Error bounds on the spin population of Cr in sextet CrCl

CrCl has a bond of 2.21 Å, with z pointing from Cr to Cl. Ĥ is the Coulomb Hamiltonian of 13 electrons (28 more are frozen) in 10 orbitals: 9σ² 10σ² 4π⁴ 11σ¹ 5π² 1δ² of Hartree–Fock (ROHF) in def2-TZVP, and the virtual combination closest to the MINAO space. Its rounded integrals define a finite-basis problem, not the continuum one. Energies are in mEh, with totals counted from E(ROHF) = −1502.897 Eh. The spin-averaged Fock levels are 9σ −989 (95% on Cl), 10σ −428 (92% on Cl), 4π −396 (99% on Cl), 11σ −49 (100% on Cr), 5π −37 (99% on Cr), 1δ −31 (100% on Cr) and 12σ 161 (88% on Cr). Percentages are uncertified weights of orbitals on atoms and, below, of vectors in excitations i → a of the ROHF determinant (only the largest are listed).

ψ is the lowest of 522 ⁶A₁ states (in C₂v), and A is the spin population of Cr, n↑ − n↓ on that atom for the largest S_z. Operators are projected on these states. Atomic orbitals are the valence MINAO functions, projected on the active orbitals and Löwdin-orthogonalized. Enclose ⟨A⟩ in ψ from the means E, a and standard deviations σ, Δ of Ĥ, A in trial states φ: configuration interaction truncated by excitation rank. A sharp floor under the second level may be used. Bounds are rounded outwards. Widths are taken from the printed bounds; other table entries, intermediate steps and diagnostics use unrounded values.

As an exception, ratios quoted in the text come from the printed numbers. Bounds on sin θ are rounded up, and the worst-case cos θ down.

The one-electron matrix of n↑ has the rounded eigenvalues 0 (×4), 1 (×6). Filling the unrounded ones from either end with 9 up spins and 4 down spins gives A₋ = 1 ≤ A ≤ A₊ = 6. Shell by shell, ROHF gives 0.998 (11σ) + 2×0.988 (5π) + 2×1.000 (1δ) ≈ 4.97. The determinant's Δ² = 0.421² is 54% 10σ → 12σ, 31% 9σ → 12σ and 14% 4π → 5π, and its σ² = 60.5² is 26% 10σ² → 12σ², 22% 10σ → 12σ and 11% 10σ 11σ → 12σ². The second ⁶A₁ level (97% 11σ → 12σ), rounded down, is β = 93. A verified Cholesky factorization of Ĥ − β plus a rank-one term proves that only ψ lies below it (this step needs the whole matrix, and is not timed below).

Write ψ = φ cos θ + χ sin θ, with χ ⊥ φ. Any admixture of levels above β adds to the spread of φ's energy, so (Temple, Eckart) tan θ ≤ σ/(β − E), which for CIS is 54.54/(93 + 2.5): at worst, sin θ = 0.496 and cos θ = 0.8683. If B ⪰ 0 has mean b in φ, Cauchy–Schwarz gives ⟨B⟩ ≥ ⟨ψ|B|φ⟩²/b ≥ (b cos θ − Δ sin θ)²/b for a positive bracket (Weinhold). Here a = 5.029 and Δ = 0.4106. For B = A − 1 the bracket is 4.029×0.8683 − 0.4106×0.496 = 3.295, so ⟨A⟩ ≥ 1 + 3.295²/4.029 ≈ 3.69. For B = 6 − A the bracket is 0.971×0.8683 − 0.4106×0.496 = 0.639, so ⟨A⟩ ≤ 6 − 0.639²/0.971 ≈ 5.58.

The same steps for each trial state, with the milliseconds taken to find it, give:
φ | dimension | ms | E | σ | a | Δ | sin θ ≤ | lower | upper
ROHF | 1 | <0.1 | 0.0 | 60.5 | 4.974 | 0.421 | 0.546 | 3.42 | 5.62
CIS | 21 | 0.2 | −2.5 | 54.5 | 5.029 | 0.411 | 0.496 | 3.69 | 5.58
CISD | 119 | 0.7 | −5.6 | 10.5 | 5.028 | 0.441 | 0.106 | 4.89 | 5.13
CISDT | 349 | 5 | −5.7 | 0.389 | 5.0274 | 0.441 | 0.00394 | 5.0238 | 5.0309
CISDTQ | 502 | 13 | −5.7 | 0.00261 | 5.027382 | 0.441 | 2.65×10⁻⁵ | 5.027358 | 5.027405

The ROHF value, 4.9739647, is first excluded by CISDT, and CISDTQ proves that correlation in this space raises ⟨A⟩ by 0.053393 to 0.053441. The width at CISDTQ is 0.088% of 0.0534, the distance from ROHF's 4.9740 to the uncertified true 5.0274.

Diagonalization (uncertified) gives E₀ = −5.69 and ⟨A⟩ = 5.0273817, and locates the slack. For some of the trial states, the table compares the bound on sin θ that an exact E₀ would allow with the true value, and then shows what the error χ is made of and how much it changes ⟨A⟩:
φ | E − E₀ | Eckart's √((E − E₀)/(β − E₀)) | true sin θ | χ | unsigned cosine of χ and (A − a)φ | linear term, sin 2θ ⟨χ, Aφ⟩ | ⟨A⟩ − a
CIS | 3.2 | 0.18 | 0.070 | 84% doubles | 0.027 | 0.0015 | −0.0014
CISD | 0.070 | 0.027 | 0.0075 | 87% triples | 0.011 | −7.5×10⁻⁵ | −0.00017
CISDT | 5.2×10⁻⁵ | 0.00073 | 0.00014 | 94% quadruples | 0.0065 | 8.2×10⁻⁷ | 7.6×10⁻⁷

At CISD, the bound on sin θ is 14 times the truth: it allows for an error only 98.7 above E₀, while the root-mean-square excitation is 1390. For CISD, (A − a)φ is 97% singles and χ mainly triples, and taking the two as parallel overstates the linear term 91-fold.

With CISDTQ's sin θ ≤ 2.65×10⁻⁵, other observables are bounded too:
observable | range | ROHF | a | Δ | lower | upper
quadrupole moment Θ_zz, ½Σq(3z² − r²) over all charges q, about the centre of nuclear charge (in ea₀²) | [−8.4, 20.9] | 1.8711 | 2.00623 | 2.90 | 2.00608 | 2.00639
dipole moment μ_z, Σqz over all charges q, about the centre of nuclear charge (in D) | [−8.8, 48.6] | −6.8805 | −6.45963 | 4.31 | −6.45987 | −6.45940

Varying Cr–Cl, with new orbitals, CISDTQ gives:
Cr–Cl | β − E | σ | sin θ ≤ | range | a | Δ | lower | upper
1.90 Å | 107 | 0.0106 | 9.98×10⁻⁵ | [1, 6] | 4.96998 | 0.528 | 4.96987 | 4.97009
2.21 Å | 99 | 0.00261 | 2.65×10⁻⁵ | [1, 6] | 5.027382 | 0.441 | 5.027358 | 5.027405
2.40 Å | 80 | 0.000958 | 1.20×10⁻⁵ | [1, 6] | 5.023701 | 0.412 | 5.023691 | 5.023711
2.70 Å | 59 | 0.000138 | 2.36×10⁻⁶ | [1, 6] | 5.0096864 | 0.375 | 5.0096846 | 5.0096882

So ⟨A⟩ is higher at 2.21 Å than at any other value shown.